The scattering length of the potential (1 + r)e^(−r) in the s wave, bounded by its Born series

In the continuum in three dimensions, H = −∇² + g v(r) (ħ = 1, mass ½), with v(r) = (1 + r)e^(−r). At zero energy and ℓ = 0 the radial function R approaches 1 − a/r. How tightly do N Born terms confine a at g = 0.8 and g = −0.37, and what changes with v multiplied by e^(−r)?

Bounds are rounded outwards (lower ones down, upper ones up), as is the limit on the eigenvalues x, but coefficients in formulas go to the nearest. Percentages, except shares of μ, come from the printed numbers.

Expand r R = Σ(−g)ⁿfₙ from the free solution f₀ = r. Later orders are bounded and solve −fₙ₊₁″ = v fₙ with fₙ₊₁(0) = 0. Then a = m₀g − m₁g² + m₂g³ − …, with mₙ = fₙ₊₁(∞).

v f₀ = (r + r²)e^(−r)
f₁ = 8 − (8 + 5r + r²)e^(−r)
m₀ = 8
v f₁ = (8 + 8r)e^(−r) − (8 + 13r + 6r² + r³)e^(−2r)
f₂ = 63/4 − (24 + 8r)e^(−r) + (33/4 + 59r/8 + 9r²/4 + r³/4)e^(−2r)
m₁ = 63/4 = 15.75
v f₂ = (63/4 + 63r/4)e^(−r) − (24 + 32r + 8r²)e^(−2r) + (33/4 + 125r/8 + 77r²/8 + 5r³/2 + r⁴/4)e^(−3r)
f₃ = 8098/243 − (189/4 + 63r/4)e^(−r) + (17 + 12r + 2r²)e^(−2r) − (2989/972 + 2473r/648 + 125r²/72 + 19r³/54 + r⁴/36)e^(−3r)
m₂ = 8098/243 ≈ 33.32510
v f₃ = (8098/243 + 8098r/243)e^(−r) − (189/4 + 63r + 63r²/4)e^(−2r) + (17 + 29r + 14r² + 2r³)e^(−3r) − (2989/972 + 13397r/1944 + 1799r²/324 + 451r³/216 + 41r⁴/108 + r⁵/36)e^(−4r)
f₄ = 23615549/331776 − (8098/81 + 8098r/243)e^(−r) + (1071/32 + 189r/8 + 63r²/16)e^(−2r) − (427/81 + 155r/27 + 2r² + 2r³/9)e^(−3r) + (66241/110592 + 479855r/497664 + 12497r²/20736 + 425r³/2304 + 97r⁴/3456 + r⁵/576)e^(−4r)
m₃ = 23615549/331776 ≈ 71.17920
m₄ ≈ 152.2586, m₅ ≈ 325.7759

These are moments of a positive measure μ on the eigenvalues x of the Birman–Schwinger kernel K = √v (−∇²)⁻¹ √v, and a = ∫ g dμ/(1 + gx). Here Tr K = 3 and Tr K² = 19/4 = 4.75, which exceeds each x², so 0 < x < 1/0.45. For g > −0.45, Jensen's inequality for dμ shows that 8g/(1 + 63g/32) is below a for repulsion and above it for attraction. For x dμ it gives a ≤ 8g − (63g²/4)/(1 + 32392g/15309). For (1 − 0.45x)dμ, whose mean is (m₁ − 0.45m₂)/(m₀ − 0.45m₁) = 1628/1971, it gives a ≥ (15987g/11008)/(1 + 1628g/1971) + (72077g/11008)/(1 + 20g/9). With m₀m₂ − m₁² = 72077/3888, m₀m₃ − m₁m₂ = 1848125/41472 and m₁m₃ − m₂² ≈ 10.510, the two-point Gauss rule sharpens the first formula to (8g + 250881g²/72077)/(1 + 2.40384g + 0.566926g²). Decimals are shown rounded, while these formulas, the Born sums and the bounds use unrounded ones. The tables use such rules for N moments, fixing nodes at the ends of the range as needed (Radau, Lobatto), and gaps are relative to a as found by direct integration.

At g = 0.8 the series diverges, its radius being below m₀/m₁ ≈ 0.5079:
N | Born sum | lower | upper | gap
1 | 6.400 | 2.30 | 6.40 | 156%
2 | −3.680 | 2.48 | 2.78 | 11%
3 | 13.38 | 2.585 | 2.657 | 2.7%
4 | −15.77 | 2.6256 | 2.642 | 0.62%
5 | 34.12 | 2.62618 | 2.62705 | 0.033%
6 | −51.28 | 2.6269428 | 2.627007 | 0.0024%
Direct integration (uncertified) gives 2.6269459, so the upper bound has 92% of the slack at N = 4.

At g = −0.37 the sector has no bound state, since 0.37 < 0.45:
N | Born sum | lower | upper | gap
1 | −2.960 | −16.7 | −2.9 | 104%
2 | −5.116 | −15.1 | −10.8 | 33%
3 | −6.804 | −14.5 | −12.89 | 12%
4 | −8.138 | −13.78 | −13.196 | 4.4%
5 | −9.194 | −13.248 | −13.20633 | 0.32%
6 | −10.03 | −13.2086 | −13.2067452 | 0.014%
Direct integration (uncertified) gives −13.2067521, so the four-term sum misses by 38% and the Gauss rule by 0.081%.

With v multiplied by e^(−r):
v f₀ = (r + r²)e^(−2r)
f₁ = 5/8 − (5/8 + 3r/4 + r²/4)e^(−2r)
m₀ = 5/8 = 0.625
v f₁ = (5/8 + 5r/8)e^(−2r) − (5/8 + 11r/8 + r² + r³/4)e^(−4r)
f₂ = 103/512 − (5/16 + 5r/32)e^(−2r) + (57/512 + 85r/512 + 11r²/128 + r³/64)e^(−4r)
m₁ = 103/512 ≈ 0.2011719
v f₂ = (103/512 + 103r/512)e^(−2r) − (5/16 + 15r/32 + 5r²/32)e^(−4r) + (57/512 + 71r/256 + 129r²/512 + 13r³/128 + r⁴/64)e^(−6r)
f₃ = 34799/497664 − (103/1024 + 103r/2048)e^(−2r) + (155/4096 + 5r/128 + 5r²/512)e^(−4r) − (7147/995328 + 1159r/82944 + 21r²/2048 + 47r³/13824 + r⁴/2304)e^(−6r)
m₂ = 34799/497664 ≈ 0.06992469
m₃ ≈ 0.02455923
Now Tr K = 1/2 = 0.5, so 0 < x < 1/2. For g > −2, 0.495702g/(1 + 15259g/55404) + 0.129298g/(1 + g/2) ≤ a ≤ 5g/8 − (103g²/512)/(1 + 34799g/100116). At g = 0.8 that is 0.39884 ≤ a ≤ 0.399263, around the integrated 0.39920130, a gap of 0.11% instead of 2.7%. The Gauss rule (5g/8 + 0.0468010g²)/(1 + 0.396757g + 0.0158265g²) gives a ≥ 0.39920072. Numerically, the largest x is 1/2.841 instead of 1/0.4673, and its share of μ 90% instead of 91%.